Closed-walk bounds for the Γ-matrix Kitaev model on a bond-depleted square lattice, K = (1, 3, 2)

Spins 3/2, each with five anticommuting Hermitian matrices Γ that square to 1, sit on an infinite square lattice with 1/8 of its bonds removed. Its 2D cell has four sites (A1, A2, B1, B2), and A2(1,0) is A2 shifted by (1,0) cells. Each cell's seven bonds form three symmetry classes:
class 1, K₁ = 1: A1–A2, A1–A2(1,0) (making chains)
class 2, K₂ = 3: B1–B2 (making dimers)
class 3, K₃ = 2: A1–B1(1,1), A1–B2, A2–B1, A2–B2(0,1) (making chains)
A site uses a different Γ for each of its bonds in H = Σ K ΓᵢΓⱼ. Bound the ground-state energy per site, e, without assuming a flux sector.

Bounds are rounded outwards (lower ones down, upper ones up), and any percentage after “over” down. Gaps come from the printed bounds.

Kitaev's mapping turns H into free Majorana fermions with conserved bond signs uᵢⱼ = −uⱼᵢ = ±1. For the best signs, e = −⟨|ε|⟩/2, averaged over the eigenvalues ε of Mᵢⱼ = iKuᵢⱼ. Row sums show |ε| ≤ 7. The moments μₙ = ⟨εⁿ⟩ count closed walks, and odd loops cancel against their reverses. Let w₁, w₂, w₃ be the mean product of iu around these loops, from −1 (π flux) to 1:
w₁: A1–A2–B1–B2, two squares a cell
w₂: A1–A2–B2(0,1)–A1(0,1)–A2(1,1)–B1(1,1), one hexagon a cell
w₃: A1–A2(1,0)–B2(1,1)–A1(1,1)–A2(1,1)–B1(1,1), one hexagon a cell
With ΣK² = 10 at A1 and 17 at B1,
  μ₂ = 27/2
  μ₄ = 631/2 + 48w₁
  μ₆ = 16797/2 + 2592w₁ + 48w₂ + 48w₃
  μ₈ = 476199/2 + 110400w₁ + 3584w₂ + 4160w₃ + 4736v
where −1 ≤ v ≤ 1 averages the ten further loops a cell that 8 steps can trace.

Cauchy–Schwarz gives e ≥ −√μ₂/2 ≥ −1.8372. An even polynomial that touches t = |ε| from above at 2 and 5 uses more:
  5900 + 2211t² − 68t⁴ + t⁶ − 6860t = (t − 2)²(t − 5)²(59 + 14t + t²) ≥ 0.
Averaging gives 6860⟨|ε|⟩ ≤ 22693 − 672w₁ + 48w₂ + 48w₃, which is at most 23461, at w₁ = −1, w₂ = 1 and w₃ = 1. So e ≥ −23461/13720 > −1.7100.

For a trial sector, take u = 1 along each bond as listed, but −1 on A1–A2(1,0), repeated in every cell. Then w₁ = −1, w₂ = 1 and w₃ = 1, and this sector has μ₄ = 535/2 and μ₆ = 11805/2. Hölder's inequality gives e ≤ −√(μ₂³/μ₄)/2 ≤ −1.5163, and polynomials under |ε| of degree 8, 12 and 60 give −1.6377, −1.6678 and −1.6880. An uncertified band sum is −1.6884.

Any even polynomial above |ε| on [0, 7] bounds e from below once every loop is given its worst flux. A linear program picks one of each degree, and Sturm's theorem checks it. The last two columns describe the uncertified optimum, and like the gap they use the loop relations.
degree | loop types | e ≥ | with loop relations | relative gap to −1.6880 | touches at t | w₁, w₂, w₃
2 | 0 | −1.8372 | −1.8372 | 8.8% | 3.7 | –
4 | 1 | −1.7820 | −1.7820 | 5.6% | 3.3, 7.0 | −1
6 | 3 | −1.7076 | −1.7076 | 1.2% | 2.1, 4.8 | −1, 1, 1
8 | 7 | −1.7076 | −1.7039 | 0.94% | 2.0, 4.7, 7.0 | −1, 1, 1
10 | 20 | −1.7050 | −1.6961 | 0.48% | 1.7, 3.7, 4.9 | −1, 1, 1
12 | 54 | −1.7050 | −1.6950 | 0.41% | 1.6, 3.5, 4.9, 7.0 | −1, 1, 1
14 | 182 | −1.7050 | −1.6923 | 0.25% | 1.4, 2.9, 4.7, 5.2 | −0.99, 1, 1
The 13052 loop relations at degree 14 are among the linear inequalities that follow when two loops' signs fix that of a third.

The best lower bound is the table's entry for degree 14 with loop relations, from a separate polynomial that isn't printed. So −1.6923 ≤ e ≤ −1.6880. At degree 14 with the loop relations, w₁ ≥ −0.92 would force e ≥ −1.6877, so over 96% of those squares have π flux; and w₂ ≤ 0.71 would force e ≥ −1.6878, so over 85% of those hexagons have zero flux; and w₃ ≤ 0.85 would force e ≥ −1.6877, so over 92% of those hexagons have zero flux.